Ground-state energy in the plane of matter with the Riesz repulsion 1/r⁴

Identical classical particles lie in the plane at mean density 1, with the pair energy v(r) = 1/r⁴. Bound e₀, the infimum of the energy per particle e over all periodic configurations, with any cell and any number of particles in it.

Bounds are rounded outwards (lower ones down, upper ones up). Gaps come from the printed bounds.

The potential is a mixture of Gaussians, v = ∫ exp(−τr²) dμ with dμ = τ dτ. Each is positive and has a positive transform, so it contributes at least the larger of 0 and [(π/τ) − 1]/2. So split v at τ = π into the narrow part s = Γ(2, πr²)/(Γ(2) r⁴) and the wide part w, with ŵ(k) = ∫₀^π (π/τ) exp(−π²k²/τ) dμ. Poisson summation gives
e = b + ½ Σ n s(r) + ½ Σ m ŵ(k),
where n is the mean number of partners at distance r, m ≥ 0 is the Bragg intensity at |k| > 0 (1 for each reciprocal vector of a lattice), and transforms use exp(−2πik·x). Both sums are nonnegative, as in Onsager's argument, so e₀ ≥ b = [ŵ(0) − w(0)]/2 ≈ (9.8696 − 4.9348)/2, which rounds down to 2.46740.

Crystals, with both sums taken over all shells and their tails bounded:
crystal | first two r (n) | ½ Σ n s | first two k (m) | ½ Σ m ŵ | e, at most
triangular | 1.075 (6), 1.861 (6) | 0.2768 | 1.075 (6), 1.861 (6) | 0.1475 | 2.8917
square | 1 (4), 1.414 (4) | 0.36476 | 1 (4), 1.414 (4) | 0.18125 | 3.0135
kagome | 0.931 (4), 1.612 (4) | 0.6540 | 0.62 (0.67), 1.075 (0.67) | 0.4129 | 3.5343
honeycomb | 0.877 (3), 1.52 (6) | 0.7740 | 0.76 (1.5), 1.316 (6) | 0.3732 | 3.6146
Carried to more digits, the first has e ≤ 2.8916796499.

The sums can't both be small. For any radial Schwartz function g, Σ n g(r) − Σ m ĝ(k) = ĝ(0) − g(0), so g ≤ s and ĝ ≥ −ŵ give Cohn and Kumar's bound e₀ ≥ b + [ĝ(0) − g(0)]/2. One shell, the same in r and k, satisfies this identity for every cubic in x = πr² times e⁻ˣ if 2x² − 9x + 6 = 0 and n = m = eˣ/(2x − 1). The larger root is x = 3.686, so r = 1.0832 and n = 6.260. A cubic can thus gain at most (6.260/2)(0.08533 + 0.04582), which rounds up to 0.411. With x = πr² and y = πk², the transform takes x, x², x³ times e⁻ˣ to 1 − y, 2 − 4y + y², 6 − 18y + 9y² − y³ times e⁻ʸ. So
g = (0.825 + 0.52x + 0.594x² − 0.148x³) e⁻ˣ has
ĝ = (1.645 − 0.232y − 0.738y² + 0.148y³) e⁻ʸ.
Interval arithmetic proves both inequalities for this pair, which gains 0.41: e₀ ≥ 2.877.

Optimized polynomials, verified in the same way. Gaps are relative to the upper bound. The shells (uncertified) are the first with a weight over 0.001 in the relaxed optimum, the cheapest n, m ≥ 0 that obey Poisson's formula to that degree. No configuration need have them.
degree | r (n) | k (m) | lower bound | gap | seconds
3 | 1.083 (6.26) | 1.083 (6.26) | 2.8779 | 0.48% | 0.09
7 | 1.075 (6.03), 1.92 (9.31) | 1.076 (6.03), 1.92 (9.31) | 2.89030 | 0.048% | 0.2
11 | 1.075 (6.01), 1.884 (7.32) | 1.075 (6.01), 1.884 (7.32) | 2.891265 | 0.014% | 0.3
19 | 1.075 (6), 1.861 (6) | 1.075 (6), 1.861 (6) | 2.89167877 | 3.0×10⁻⁵% | 0.4
31 | 1.075 (6), 1.861 (6) | 1.075 (6), 1.861 (6) | 2.8916796479 | 6.9×10⁻⁸% | 0.8
So 2.8916796479 ≤ e₀ ≤ 2.8916796499.

With the g of degree 31, Σ n (s − g) is at most twice the gap of 2.0×10⁻⁹ in any configuration at least as good as the best crystal here. For r ≤ 0.85, s − g ≥ 0.28, so a particle averages at most 1.5×10⁻⁸ partners there, where an ideal gas has 2.3. For r ≤ 0.95, s − g ≥ 0.053, so a particle averages at most 7.6×10⁻⁸ partners there, where an ideal gas has 2.8. For 1.25 ≤ r ≤ 1.55, s − g ≥ 0.008, so a particle averages at most 5.0×10⁻⁷ partners there, where an ideal gas has 2.6.